Ising model on the edge-decorated honeycomb lattice, with J₁, J₂, W and h

The infinite edge-decorated honeycomb lattice has sites (2,0), (0,2) of type A and (3,0), (1,1), (0,3) of type B, repeated with periods (2,2) and (−2,4), with metric R² = x² + xy + y². Each site has a spin σ = ±1, and H = Σ J σᵢσⱼ + Σ W σᵢσⱼσₖ − Σ h σᵢ, counting each pair once, with couplings labelled by symmetry class. W acts on every image of the triangle (2,0), (3,0), (1,1) (6/5 per site).

class | R² | example | pairs per site
1 | 1 | (2,0) to (1,1), A–B | 6/5
2 | 3 | (3,0) to (1,1), B–B | 6/5

Bound the ground-state energy per site, E₀, for (J₁, J₂, W, h) = (−4, 3, 2, 2), (10, 9, −4, 1) and (10, −8, −2, 1).

With spatial averages M = ⟨σ⟩, C = ⟨σᵢσⱼ⟩ and T = ⟨σᵢσⱼσₖ⟩, the energy per site is E = (6/5)J₁C₁ + (6/5)J₂C₂ + (6/5)WT − (2/5)hM_A − (3/5)hM_B. An inequality that holds in every state of a small cluster can be averaged over all the cluster's symmetry images. That makes it a linear constraint on these moments in any configuration, periodic or not. Below, a, b, c, … are the values on a cluster's sites, in order, and brackets give the classes of their pairs. Each step adds a constraint that the last optimum violates, and minimizes E again. The steps were picked from a wider search, with the final certificate known.

For (−4, 3, 2, 2), E = −(4/5)M_A − (6/5)M_B − (24/5)C₁ + (18/5)C₂ + (12/5)T. Term by term, E ≥ −64/5 at the moments (M_A, M_B, C₁, C₂, T) = (1, 1, 1, −1, −1).
On the pair a (3,0), b (1,1) [types BB; in class 2], L₁ = ⟨(1−a)(1−b)⟩ = 1 − 2M_B + C₂ ≥ 0. It was −2 at the last optimum; now linear programming gives E ≥ −58/5 at (1, 0, 1, −1, −1).
On (2,0), (1,1) [types AB; in class 1], L₂ = ⟨(1−a)(1+b)⟩ = 1 − M_A + M_B − C₁ ≥ 0. It was −1; now E ≥ −54/5 at (0, 0, 1, −1, −1).
On the triangle a (2,0), b (3,0), c (1,1) [types ABB; ab, ac in class 1; bc in 2], ⟨(b+c−a)²⟩ = 3 − 4C₁ + 2C₂ ≥ 1, as the sum is odd, so L₃ = 1 − 2C₁ + C₂ ≥ 0. It was −2; now E ≥ −34/5 at (1, 0, 0, −1, −1).
On (2,−1), (3,0), (1,1) [types BBB; all pairs in class 2], (a+b+c)² ≥ 1 gives L₄ = 1 + 3C₂ ≥ 0. It was −2; now E ≥ −32/5 at (1, 1/3, 1/3, −1/3, −1).
On (2,0), (3,0), (1,1) [types ABB; ab, ac in 1; bc in 2; abc in T], L₅ = ⟨(1+a)(1−b)(1−c)⟩ = 1 + M_A − 2M_B − 2C₁ + C₂ + T ≥ 0. It was −2/3; now E ≥ −27/5 at (1, 1/6, 1/6, −1/3, −1).
On (2,0), (3,0), (1,1) [types ABB; bc in class 2; abc in T], ⟨(1−a)(1−b)(1+c) + (1−a)(1+b)(1−c)⟩ = 2 − 2M_A − 2C₂ + 2T, so L₆ = 1 − M_A − C₂ + T ≥ 0. It was −2/3; now E ≥ −76/15 at (1/3, −1/3, 1/3, −1/3, −1).
On the centred triangle a (2,−1), b (2,0), c (3,0), d (1,1) [types BABB; ab, bc, bd in 1; ac, ad, cd in 2], ⟨(a−b+c+d+1)²⟩ = 5 − 2M_A + 6M_B − 6C₁ + 6C₂ ≥ 1, so L₇ = 2 − M_A + 3M_B − 3C₁ + 3C₂ ≥ 0. It was −4/3; now E ≥ −24/5 at (1, 1/3, 1/3, −1/3, −1/3).
The certificate is E + 24/5 = (6/5)L₃ + (4/5)L₄ + (9/10)L₅ + (3/2)L₆ + (1/5)L₇, in which no term is negative. From above, a search of periodic cells suggests σ = −1 only where x − y ≡ 0 mod 6 (5-site cell). Per cell 2 of 6 and 4 of 6 pairs are antiparallel, which matches the optimum, so E₀ = −24/5.
Relative to the ordering energy (a uniformly random configuration’s energy minus this one’s), 24/5, the gap went 167%, 142%, 125%, 42%, 33%, 13%, 5.6%, 0, and dropping one constraint reopens it to 4.8% (L₄), 22% (L₅), 13% (L₆) or 5.6% (L₇). Dropping just L₃ costs nothing. For general couplings the multipliers are (6h − 3J₁ − 9W)/5 on L₃, (J₁ + 2J₂ − W + 2h)/5 on L₄, (18W − 9h)/20 on L₅, (6W + 9h)/20 on L₆ and (6W − 5h)/10 on L₇. Varying h alone, the proof holds for 1 ≤ h ≤ 12/5.

For (10, 9, −4, 1), E = −(2/5)M_A − (3/5)M_B + 12C₁ + (54/5)C₂ − (24/5)T. With L₁ to L₇, E ≥ −21 at (1, 1/3, −1, −1/3, 1).
On the sites of L₂, L₈ = ⟨(1−a)(1−b)⟩ = 1 − M_A − M_B + C₁ ≥ 0. It was −4/3; now E ≥ −307/15 at (−1/3, 1/3, −1, −1/3, 1).
On the sites of L₃, (a+b+c)² ≥ 1 gives L₉ = 1 + 2C₁ + C₂ ≥ 0. It was −4/3; now E ≥ −191/15 at (1/3, 1/3, −1/3, −1/3, 1).
On the sites of L₅, L₁₀ = ⟨(1−a)(1−b)(1−c)⟩ = 1 − M_A − 2M_B + 2C₁ + C₂ − T ≥ 0. It was −2; now E ≥ −303/25 at (1/5, −3/5, −1/3, −1/3, 1).
On the sites of L₁, L₁₁ = ⟨(1+a)(1+b)⟩ = 1 + 2M_B + C₂ ≥ 0. It was −8/15; now E ≥ −181/15 at (−1/3, −1/3, −1/3, −1/3, 1).
On the centred triangle a (2,−1), b (2,0), c (3,0), d (1,1) [types BABB; ac, ad, cd in class 2; abc, abd, bcd in T], ⟨(1−a)(1−b)(1−c)(1−d) + (1+a)(1−b)(1+c)(1+d)⟩ = 2 − 2M_A + 6C₂ − 6T, so L₁₂ = 1 − M_A + 3C₂ − 3T ≥ 0. It was −8/3; now E ≥ −9 at (−1, 1/3, −1/3, −1/3, 1/3).
The certificate is E + 9 = (1/10)L₄ + (57/10)L₉ + (3/10)L₁₀ + (3/2)L₁₂ + (7/5)(1 + M_A). Take σ = +1 only where x + y ≡ 1 mod 2 (5-site cell). Per cell 4 of 6 and 4 of 6 pairs are antiparallel, which matches the optimum, so E₀ = −9.
Relative to the ordering energy, 9, the gap went 133%, 127%, 41%, 35%, 34%, 0, and dropping one constraint reopens it to 84% (L₉), 2.2% (L₁₀) or 34% (L₁₂). Dropping just L₄ costs nothing. For general couplings the multipliers are (4J₂ + 4W + h − 2J₁)/10 on L₄, (6J₁ − 3h)/10 on L₉, 3h/10 on L₁₀, (−4W − h)/10 on L₁₂ and (−2W − h)/5 on (1 + M_A). Varying W alone, the proof holds for −17/4 ≤ W ≤ −1/2. Above −1/2 the structure is beaten by σ = −1 only where x ≡ 1 mod 2 (5-site cell), with moments (1, −1/3, −1/3, −1/3, −1/3).

For (10, −8, −2, 1), E = −(2/5)M_A − (3/5)M_B + 12C₁ − (48/5)C₂ − (12/5)T. With L₁ to L₁₂, E ≥ −119/5 at (1, −1, −1, 1, 1).
The certificate is E + 119/5 = (1/5)L₈ + (1/5)L₁₀ + (57/5)(1 + C₁) + (49/5)(1 − C₂) + (11/5)(1 − T). Take σ = +1 on type A and σ = −1 on type B. Per cell 6 of 6 and 0 of 6 pairs are antiparallel, which matches the optimum, so E₀ = −119/5.
Relative to the ordering energy, 119/5, dropping one constraint reopens the gap to 1.7% (L₁₀). Dropping just L₈ costs nothing. As M_B = −1 + L₈ − L₁₀ + (1 + C₁) − (1 − C₂) + (1 − T), and M_B ≥ −1 always, any configuration within ε of E₀ has −1 ≤ M_B ≤ −1 + 5ε.

The searches whose results were kept took 0.3 s.